The best shape of cluster for the t–J model on the stacked kagome lattice at n = 2/3

Spin-½ electrons move on an infinite three-dimensional lattice with sites A, B and C in each cell, and the operators c are projected so that no site is doubly occupied. Each cell's bonds, with the far end's cell offset in brackets, are of two types:
  α: A–B, A–C, B–C, B–A(1,0,0), C–A(0,1,0), B–C(1,−1,0)
  β (between layers): A–A(0,0,1), B–B(0,0,1), C–C(0,0,1)
Each site has six bonds.

  H = Σ_bonds [−t T_ij + J(S_i·S_j − (1/4) n_i n_j)],

with T_ij = Σ_σ (c†_iσ c_jσ + h.c.), n_i = n_i↑ + n_i↓ and S_i the spin at i. Here t = −1 and J = 0.2. There are n = 2/3 electrons per site, or 2 per cell, and e is the ground-state energy per site.

Which of these clusters of six sites gives the highest lower bound on e? Sites are named by position, so B100 is site B of cell (1,0,0).
  (a) A000 B000 A001 A002 A003 A004
  (b) A000 B000 A001 C001 C002 C003
  (c) A000 A001 B001 B002 C002 C003
  (d) A010 B010 A011 C011 C100 C101
  (e) A000 A001 B001 A002 B002 B003
  (f) B010 A011 B011 C011 B012 C101
  (g) A010 B010 C010 B011 C100 A110
  (h) A010 B010 A011 B011 C100 C101
  (i) A000 B000 C000 A001 B001 C001

Bounds are rounded outwards (lower ones down, upper ones up). Gaps come from the printed numbers.

Averaging a ground state over the lattice's symmetries keeps its energy and gives equivalent terms equal means. All sites are equivalent. So if a cluster operator h has the same total coefficient, for each type of term, as one cell of H − μ Σ n_i, then 3e − 2μ = ⟨h⟩, which is at least the lowest level λ of h over all sectors of particle number and Sᶻ. Each bound has its own best μ, and a cluster's means refer to a mixture of the lowest states of h with the right density. A cell has six α bonds and three β bonds, so with the sites numbered as listed, equal weights are:
cluster | bonds | shape | weight of a bond (α, β) | of a site
(a) | α 12, β 13 34 45 56 | path | 6, 3/4 | 1/2
(b) | α 12 34, β 13 45 56 | path | 3, 1 | 1/2
(c) | α 23 45, β 12 34 56 | path | 3, 1 | 1/2
(d) | α 12 25 34, β 13 56 | path | 2, 3/2 | 1/2
(e) | α 23 45, β 12 24 35 56 | 4-ring, two dangling sites | 3, 3/4 | 1/2
(f) | α 23 24 34 36, β 13 35 | triangle, three dangling sites | 3/2, 3/2 | 1/2
(g) | α 12 13 23 25 26 56, β 24 | two triangles, one dangling site | 1, 3 | 1/2
(h) | α 12 25 34 46, β 13 24 56 | two 4-rings | 3/2, 1 | 1/2
(i) | α 12 13 23 45 46 56, β 14 25 36 | two triangles, three 4-rings | 1, 1 | 1/2

Upper bounds come from trial states. Uncorrelated sites, filled at random, have energy −1/15. A Fermi sea with one fixed spin direction on each site (a net spin of 0.33 per site) gives e ≤ −0.9417. Separate rods holding 2/3 of the bonds, in matrix-product states of bond dimension 50, give e ≤ −0.9178. A gap is the distance from a lower bound to −0.9417, relative to the energy −1/15 + 0.9417 ≈ 0.8750 gained over the uncorrelated sites.

Each bound is at its best μ. N lists the particle numbers in one optimal mixture, with uncertified probabilities.
cluster | equal weights | optimized weights | gap | N | seconds
(a) | −2.4887 | −2.0394 | 125% | 3 (0.078), 4 (0.845), 5 (0.077) | 0.2
(b) | −2.1925 | −1.9277 | 113% | 3 (0.08), 4 (0.84), 5 (0.08) | 0.2
(c) | −2.2301 | −1.9276 | 113% | 4 | 0.2
(d) | −1.9871 | −1.8966 | 109% | 4 | 0.2
(e) | −2.1781 | −1.7765 | 95% | 4 | 0.1
(f) | −1.6251 | −1.4602 | 59% | 2 (0.06), 3 (0.02), 4 (0.78), 5 (0.14) | 0.2
(g) | −1.7203 | −1.5208 | 66% | 3 (0.205), 4 (0.590), 5 (0.205) | 0.1
(h) | −1.7197 | −1.6611 | 82% | 4 | 0.1
(i) | −1.6288 | −1.6288 | 79% | 4 | <0.1

Cluster (f) is best either way. More bonds do not settle it: (i) has 9, against 6 in (f). Reweighting helps (a) most, by 0.4493.

The weights of (a), at μ = 3.44, round to
  h = 6 T_12 + 1.82 T_13 + 0.98 T_34 + 0.2 T_45 + 1.2 S_1·S_2 + 0.05 S_1·S_3 + 0.55 S_3·S_4 − 0.3 n_1 n_2 − 0.85 n_1 n_3 + 0.8 n_3 n_4 − 0.1 n_4 n_5 − 4.57 n_1 − 3.98 n_2 − 0.84 n_3 − 0.87 n_4 − 0.06 n_5.
With 0, 1, 2, … electrons the lowest levels are about 0.00, −10.47, −12.77, −12.998, −12.998, −12.998, −12.08. The proved minimum gives e ≥ [−12.9981 + 3.44 × 2]/3 ≥ −2.0394.

The weights of (g), at μ = 1.51, round to
  h = 5.5(T_12 + T_23 + T_25 + T_26)/4 + 0.5(T_13 + T_56)/2 + 3 T_24 + 0.73(S_1·S_2 + S_2·S_3 + S_2·S_5 + S_2·S_6)/4 + 0.47(S_1·S_3 + S_5·S_6)/2 + 0.6 S_2·S_4 + 0.93(n_1 n_2 + n_2 n_3 + n_2 n_5 + n_2 n_6)/4 − 1.23(n_1 n_3 + n_5 n_6)/2 − 0.15 n_2 n_4 + 0.33(n_1 + n_3 + n_5 + n_6)/4 − 3.83 n_2 − 1.03 n_4.
The levels are about 0.00, −6.56, −7.579, −7.581, −7.582, −7.586, −5.78. The proved minimum gives e ≥ [−7.5865 + 1.51 × 2]/3 ≥ −1.5222. A separate certificate, not shown, has less rounded coefficients, and its own minimum over all particle numbers gives −1.5208.

For (f), at μ = 1.18, h is the sum over rows of the coefficient times the average of the operators.
operators | equal share | mean at equal shares (uncertified) | optimized coefficient, rounded
T_ij on α bonds, total 6:
  T_23, T_34 | 1/2 | −0.37 | 3.8
  T_24 | 1/4 | −0.81 | 0.67
  T_36 | 1/4 | −0.52 | 1.53
S_i·S_j on α bonds, total 1.2:
  S_2·S_3, S_3·S_4 | 1/2 | 0.02 | 0.72
  S_2·S_4 | 1/4 | 0.05 | 0.66
  S_3·S_6 | 1/4 | −0.10 | −0.18
n_i n_j on α bonds, total −0.3:
  n_2 n_3, n_3 n_4 | 1/2 | 0.30 | 0.23
  n_2 n_4 | 1/4 | 0.19 | −1.33
  n_3 n_6 | 1/4 | 0.36 | 0.8
n_i, total −3.54:
  n_1, n_5 | 1/3 | 0.75 | −0.53
  n_2, n_4 | 1/3 | 0.60 | 1.34
  n_3 | 1/6 | 0.55 | −3.49
  n_6 | 1/6 | 0.75 | −0.86
The terms that leave no choice add 3(T_13 + T_35)/2 + 0.6(S_1·S_3 + S_3·S_5)/2 − 0.15(n_1 n_3 + n_3 n_5)/2.
The levels are about 0.00, −5.79, −6.746, −6.744, −6.742, −6.741, −4.83. The proved minimum gives e ≥ [−6.7456 + 1.18 × 2]/3 ≥ −1.4619. A separate certificate with less rounded coefficients gives −1.4602. Equal weights let ⟨T_23⟩ exceed ⟨T_24⟩ by 0.44, and the optimum brings both to about −0.45.

The gap 0.5185 of (f) splits among the terms of H by the difference of their uncertified means:
term | coefficient per site | mean in the bound | in the best trial state | part of the gap
T_ij on α bonds | 2 | −0.452 | −0.360 | 0.184
T_ij on β bonds | 1 | −0.459 | −0.221 | 0.238
S_i·S_j on α bonds | 0.4 | −0.020 | 0.103 | 0.049
n_i n_j on α bonds | −0.1 | 0.394 | 0.412 | −0.002
S_i·S_j on β bonds | 0.2 | −0.145 | 0.108 | 0.051
n_i n_j on β bonds | −0.05 | 0.405 | 0.432 | −0.001

Two shapes can share H, each adding its own λ. Pairing (f) with (g) gives −1.4593, and pairing it with (a), (b), (c), (d), (e), (h) or (i) gains nothing at this precision.

Result: −1.4593 ≤ e ≤ −0.9417, a gap of 59%. The lower bound comes from pairing (f) with (g), by a separate certificate that is not shown.

With J set to zero, the optimized bounds become (a) −1.8657, (b) −1.7639, (c) −1.7639, (d) −1.7321, (e) −1.6881, (f) −1.3892, (g) −1.4216, (h) −1.5585 and (i) −1.5380, so the lead is unchanged.